An off-centre donor in a flat parabolic dot

The confinement has ω_x = 2 and ω_y = 2. In effective atomic units and without spin, H = ½p² + 2(x − 2)² + 2y² − 1/r. Enclose E, the lowest level with odd parity under y → −y, in the 2D continuum.

Bounds, including intermediate ones, are rounded outwards (lower ones down, upper ones up). Gaps and percentages come from the printed numbers.

Expanded, H = H₀ − 1/r with H₀ = ½p² + 2r² − 8x + 8. Its normal modes have Ω = 2 along x; Ω = 2 along y, with one quantum of 2 for the odd parity. So its spectrum in the sector starts at E₀ = 4.

Dropping the harmonic terms leaves the Coulomb level n = 3/2, so E ≥ −2/9. Giving 0.15p² to the attraction puts its level n = 3/2 at −(2/9)/0.3. Then H₀ − 0.15p² starts at 4·√0.7 ≥ 3.3466. Together, E ≥ 2.6058. From above, the trial function r e^(−λr) with n, abs(m) = 3/2, 1 has ⟨H⟩ = 0.5λ² − (2/3)λ + 8 + 10/λ², and λ = 2.3 gives E ≤ 11.0021.

To prove E ≥ ε, show that H − ε has no negative eigenvalue. For a share t of the kinetic energy, write H − ε = [t(p² + λ²)/2 − 1/r] + W. The bracket is diagonal in the Sturmians, which are Coulomb functions with the common exponent λ and ⟨1/r⟩ = 1. Its entries are tλn − 1, with n = radial nodes + |m| + ½, so only the first few are negative. If W ≥ 0, then W ≥ WP(PWP)⁻¹PW for any projector P (Aronszajn), and with P on a few Sturmians that leaves a finite matrix. For one function φ, with w = ⟨s, Wφ⟩ on each Sturmian s, the determinant changes sign, so that one negative eigenvalue is lifted, if ⟨φ, Wφ⟩ + Σw²/(tλn − 1) < 0. Sturmians left out of a table have w = 0.

Take t = 0.15, λ = 3 and ε = 3.01. Then H₀ − 0.075p² starts at 4·√0.85 ≥ 3.6878. That is at least ε + tλ²/2 = 3.685, so W ≥ 0. For the single Sturmian φ with n, abs(m) = 3/2, 1,
  Wφ = [3.825/r + 0.49 + 2r² − 8x]φ.
The table has each operator's element between s and φ at λ = 1. By scaling, w is their sum with the weights 0.49/3 ≈ 0.16333, 2/3³ ≈ 0.074074 and −8/3² ≈ −0.88889, plus 3.825 for s = φ.
s (n, abs(m)) | overlap | r² | x | w | tλn − 1 | w²/(tλn − 1)
3/2, 1 | 3/2 | 15/2 | 0 | 4.626 | −0.325 | −65.85
5/2, 1 | −√3/2 | −15√3/2 | 0 | −1.104 | 0.125 | 9.751
5/2, 2 | 0 | 0 | 5√3/4 | −1.925 | 0.125 | 29.65
7/2, 1 | 0 | 15√6/4 | 0 | 0.6804 | 0.575 | 0.8051
7/2, 2 | 0 | 0 | −√15/4 | 0.8607 | 0.575 | 1.288
9/2, 1 | 0 | −3√10/4 | 0 | −0.1757 | 1.025 | 0.030
The last column and ⟨φ, Wφ⟩ = 4.626 add up to −20 < 0. That lifts the bracket's only negative entry, so E ≥ 3.01.

Now P takes all Sturmians with n ≤ N. The upper bound is Rayleigh–Ritz's in the same shells, with its own λ, and both are checked in interval arithmetic.
N | functions | λ | t | lower | upper | gap/binding | seconds, given λ
3/2 | 1 | 3 | 0.15 | 3.01 | 11.1 | 16 | 0.01
5/2 | 3 | 3 | 0.107 | 3.29 | 7.6 | 8.8 | 0.02
7/2 | 6 | 3 | 0.09 | 3.41 | 5.7 | 4.7 | 0.01
11/2 | 15 | 3 | 0.079 | 3.483 | 4.09 | 1.2 | 0.03
15/2 | 28 | 4 | 0.0494 | 3.504 | 3.64 | 0.28 | 0.02
21/2 | 55 | 4 | 0.049 | 3.50876 | 3.5159 | 0.015 | 0.02
29/2 | 105 | 5 | 0.03382 | 3.508925 | 3.509083 | 3.2e-4 | 0.1
41/2 | 210 | 6 | 0.02453 | 3.5089954 | 3.50899869 | 6.7e-6 | 0.3
57/2 | 406 | 8 | 0.014 | 3.50899862602 | 3.50899862630 | 5.7e-10 | 0.4
The binding energy obeys 0.49100137370 ≤ E₀ − E ≤ 0.49100137398, and relative gaps use its lower end. The earlier lower bounds fall short of the best upper one by 760% (free atom), 184% (shared kinetic energy) and 102% (one-function projection). For a host like ZnO (mass 0.27, permittivity 8) the energy unit is 115 meV, so this level lies about 56.5 meV below E₀.

Keeping only the lowest angular momenta, at N = 29/2 and the same λ, with t searched afresh:
max abs(m) | its weight in ψ at N = 57/2 (uncertified) | lower | upper
1 | 0.0961 | 2.82 | 10.7
2 | 0.2457 | 3.14 | 7.4
3 | 0.2777 | 3.33 | 5.5
4 | 0.2023 | 3.433 | 4.42
5 | 0.1088 | 3.486 | 3.92

The best Ritz function's moments (uncertified), with the first trial's in brackets, are ⟨1/r⟩ ≈ 0.499 (1.53), ⟨x²⟩ ≈ 4.02 (0.236), ⟨y²⟩ ≈ 0.739 (0.709) and ⟨x⟩ ≈ 1.94 (0).

Other levels, bounded the same way:
sector | level | lower | upper | level − E ≥ | ≤
even in y | 1 | 1.46712 | 1.46713 | −2.04188 | −2.04186

Varying a factor on the confining frequencies:
factor | E₀ | binding at least | at most
0.3 | 1.2 | 0.49203 | 0.49204
0.7 | 2.8 | 0.49069 | 0.49072
1 | 4 | 0.49100 | 0.49101
1.4 | 5.6 | 0.49226 | 0.49227
So the binding energy isn't monotonic in it.